Diffusion coefficient of a lattice gas whose particles have two internal states

Each site of an infinite chain is empty (0) or holds one particle, in state X or Y. Strings of adjacent sites change at these rates:
X0 ⇌ 0X: 4 both ways
XY ⇌ YX: 2 both ways
X ⇌ Y: 1/2 forward, 1/4 back
XX ⇌ YY: 1 forward, 1/4 back
In equilibrium the sites are independent, and 0, X, Y have probabilities 2/5, 1/5, 2/5. Particles are conserved, so there is no gap: if nothing else is conserved, hydrodynamics predicts that a wave of small wave number k relaxes at the rate Dk². Bound the Green–Kubo coefficient D.

Bounds are rounded outwards (lower ones down, upper ones up). Percentages come from the printed bounds, and the one after “at least” is rounded down.

The density is 3/5, and the particle number's variance per site is χ = 6/25. By the Varadhan–Spohn formula, Dχ is the infimum of ΣPc(d + δG)². The sum is over the forward moves, of probability P, rate c and particle displacement d, and δG is the change in any weighted count G of local patterns. G = 0 gives Dχ ≤ (2/25)(4) = 8/25, so D ≤ 4/3.

Upper bounds. Let N count a pattern, with * for any site. Scaling one count optimally removes b²/A, where b = ΣPc·d·δG and A = ΣPc·δG². For G = N(XY) − N(YX), the flux Pc splits by (d, δG), apart from (0, 0), as (0, −2): 16/625, (0, −1): 69/625, (0, 1): 21/625, (1, 0): 72/625, (1, 1): 96/625, (1, 2): 32/625. The distinct gains from a pattern of up to 3 sites that contains no 0, alone or less its mirror image:
G | b | A | D ≤
N(XY) | 16/125 | 349/1250 | 1.089
N(XXY) | 16/625 | 0.09533 | 1.305
N(XYY) | 32/625 | 0.1333 | 1.252
N(XY) − N(YX) | 32/125 | 378/625 | 0.8819
N(XXY) − N(YXX) | 32/625 | 0.1208 | 1.243
N(XYY) − N(YYX) | 64/625 | 0.2312 | 1.145
Together, N(XY) − N(YX) and N(X*Y) − N(Y*X) have A = [[378,−132], [−132,342]]/625 and b = (32/125, 0). The weights −A⁻¹b = (−0.489, −0.189) remove b·A⁻¹b, and give D ≤ 0.8116.

Lower bounds. Take other reversible rates a, of either sign, on the same moves, such that forward minus backward rates in a window equal h(window less its last site) − h(window less its first). Then ΣPa·δG = 0 for every G, and Cauchy–Schwarz gives Dχ ≥ (ΣPad)²/Σ(Pa²/c).
With each rule padded to 2 sites (an odd extra site goes on the right), take a = 17 for X0→0X, 16 for XY→YX, 2 for XX→YX, 1 for XY→YY, −2 for XX→YY, and otherwise 0. Then h = 17[X], where brackets test a pattern. So Dχ ≥ (34/25)²/(833/50), and D ≥ 68/147.
With each rule padded to 3 sites (an odd extra site goes on the right), take a = 24 for X00→0X0, 24 for X0X→0XX, 24 for X0Y→0XY, 17 for XY0→YX0, 14 for XYX→YXX, 14 for XYY→YXY, 6 for 0XX→0YX, 6 for 0XY→0YY, −2 for XX0→XY0, −2 for XXX→XYX, −2 for XXY→XYY, −4 for YX0→YY0, −1 for YXX→YYX, −1 for YXY→YYY, −4 for XX0→YY0, 2 for XXX→YYX, 2 for XXY→YYY, and otherwise 0. Then h = 24[X*] − 6[XX] − 6[XY] + 3[YX] + 3[YY]. So Dχ ≥ (48/25)²/(3262/125), and D ≥ 0.5885.

Optimizing over all patterns, or all such rates, within a window:
sites | independent choices of a | D ≥ | D ≤ | seconds
2 | 2 | 0.4625 | 0.8819 | <0.01
3 | 6 | 0.5888 | 0.8066 | 0.01
4 | 19 | 0.6914 | 0.7893 | 0.2
5 | 55 | 0.7361 | 0.7849 | 1
6 | 168 | 0.7576 | – | 2

So 0.7576 ≤ D ≤ 0.7849, a width of 3.5% of the upper bound. The uncorrelated estimate G = 0 is too high by at least 69%. With the same rates at other densities (a on 5 sites, G on 4):
density | bound from G = 0 | D ≥ | D ≤
1/7 | 1.334 | 1.157 | 1.184
1/3 | 1.334 | 0.9599 | 1.006
9/11 | 1.334 | 0.5875 | 0.6356
27/29 | 1.334 | 0.5199 | 0.5626